A moment bootstrap for the spinless model with two repulsions on the triangular lattice at n = 3/8

Spinless fermions move on an infinite two-dimensional lattice. The bond vectors, in the lattice basis, are of two types:
  α: (1,0), (0,1), (1,1), with t = 1, V = 1
  β (farther pairs): (1,−1), (2,1), (1,2), with t = 0, V = 0.5
Each site has twelve bonds.

  H = Σ_bonds [−t T_ij + V n_i n_j],

with T_ij = c†_i c_j + h.c. and n_i = c†_i c_i. There are n = 3/8 fermions per site, and e is the ground-state energy per site. Which families of operators raise the lower bound on e most?

Bounds on e are rounded outwards (lower ones down, upper ones up), and a tiny safety margin can shift even round values. Gaps and percentages come from the rounded bounds.

For any operators O_a, the matrix ⟨O_a† O_b⟩ is positive semidefinite. The expectation values (moments) of a ground state averaged over the symmetries of H obey this. So the least energy of all symmetric moments that do, and that have the given density, is a lower bound, which a sum of squares certifies. Sites are named by position, so 10 is the site at (1,0). The equation of motion
  [c(22), H] = −[c(11) + c(12) + c(21) + c(23) + c(32) + c(33)] + 0.5 [n(01) + n(10) + n(13) + n(31) + n(34) + n(43)] c(22) + [n(11) + n(12) + n(21) + n(23) + n(32) + n(33)] c(22)
suggests which O to try.

Positive density matrices on single bonds, kept throughout, give e ≥ −2.2501. At that optimum the amplitudes g = ⟨c†_i c_j⟩ around a site have Σg² = 6 × 0.375² + 6 × 0.000² ≈ 0.844, above Pauli's limit ⟨n⟩(1 − ⟨n⟩) = 0.375 × 0.625 ≈ 0.234. Operators are taken from windows: those of radius 0 to 2, counted in bonds, around the site 00 hold 1, 13 and 43 sites. Taking as O every c_i and c†_i in the largest window gives −1.0631. With windows of radius 0, 1 and 2 this bound is −2.2501, −1.1545 and −1.0631.

Upper bounds come from trial states. Uncorrelated sites, filled at random, have energy 81/128. A Hartree–Fock state with about equal densities on all sites gives e ≤ −0.4856. Separate strips holding 3/4 of the bonds, in matrix-product states of bond dimension 20, give e ≤ −0.3663. A gap is the distance from a lower bound to −0.4856, relative to the energy 81/128 + 0.4856 ≈ 1.1184 gained over the uncorrelated sites.

Each round now tries every remaining family and keeps the best. One-site operators fill the window of radius 2, and the others that of radius 1, which has 42 bonds. Here a pair i, j is a bond; a triple i, j, k is any three connected sites; l is two bonds from i; ñ_i = n_i − ½. Adjoints are included. The 7-site ρ is the density matrix of the sites 00 01 10 11 12 21 22. A ground state also has ⟨[H, O]⟩ = 0, which is tried for number-conserving O of low degree whose equation needs no new moments. Each entry is the rise of the rounded lower bound, in percent of the distance 0.5775 from −1.0631 to the upper bound, and 0 stands for anything under 0.05.
family | new moments at first | round 1 | round 2
{n_i, c†_i c_j} | 129 | 78.5 | 2.6
c_i c_j | 44 | 65.7 | 0
ñ_i c_j | 206 | 83.4 | kept
ñ_i ñ_j | 38 | 32.5 | 0
c_i c_j c_k | 966 | 32.5 | 0.2
c_i c_l | 61 | 0 | 0
ñ_i c_l | 259 | 58.1 | 4.7
7-site ρ | 189 | 72.3 | 1.9
⟨[H, O]⟩ = 0 | 0 | no equations | no equations
Most of what {n_i, c†_i c_j} offered in round 1 is also supplied by ñ_i c_j. Most of what 7-site ρ offered in round 1 is also supplied by ñ_i c_j.

In the ladder each row adds to those above it. The last columns are some uncertified means at one optimum. Sums and limits use their unrounded values.
added | moments | largest matrix | seconds for this solve alone | lower bound | gap | T_ij on α | n_i n_j on α | n_i n_j on β | Σg² | Pauli's limit
bonds only | 5 | 2 | <0.1 | −2.2501 | 158% | 0.750 | 0.000 | 0.000 | 0.844 | 0.234
c_i | 21 | 43 | <0.1 | −1.0631 | 52% | 0.354 | 0.000 | 0.000 | 0.190 | 0.234
ñ_i c_j | 227 | 127 | 0.7 | −0.5813 | 8.6% | 0.343 | 0.091 | 0.117 | 0.178 | 0.234
ñ_i c_l | 489 | 199 | 4 | −0.5539 | 6.1% | 0.348 | 0.099 | 0.128 | 0.183 | 0.234
all the others at once | 1506 | 199 | 20 | −0.5532 | 6.0% | 0.348 | 0.100 | 0.128 | 0.183 | 0.234

From the bound −0.5539 after round 2, leaving out c_i costs 0.1794; ñ_i c_j costs 0.1738; ñ_i c_l costs 0.0274.

The gap 0.0676 of the best bound splits among the terms of H by the difference of their uncertified means:
term | coefficient per site | mean in the bound | in the best trial state | part of the gap
T_ij on α bonds | −3 | 0.3480 | 0.3432 | 0.014
n_i n_j on α bonds | 3 | 0.0997 | 0.1112 | 0.035
n_i n_j on β bonds | 1.5 | 0.1278 | 0.1404 | 0.019

Result: −0.5532 ≤ e ≤ −0.4856, a gap of 6.0%.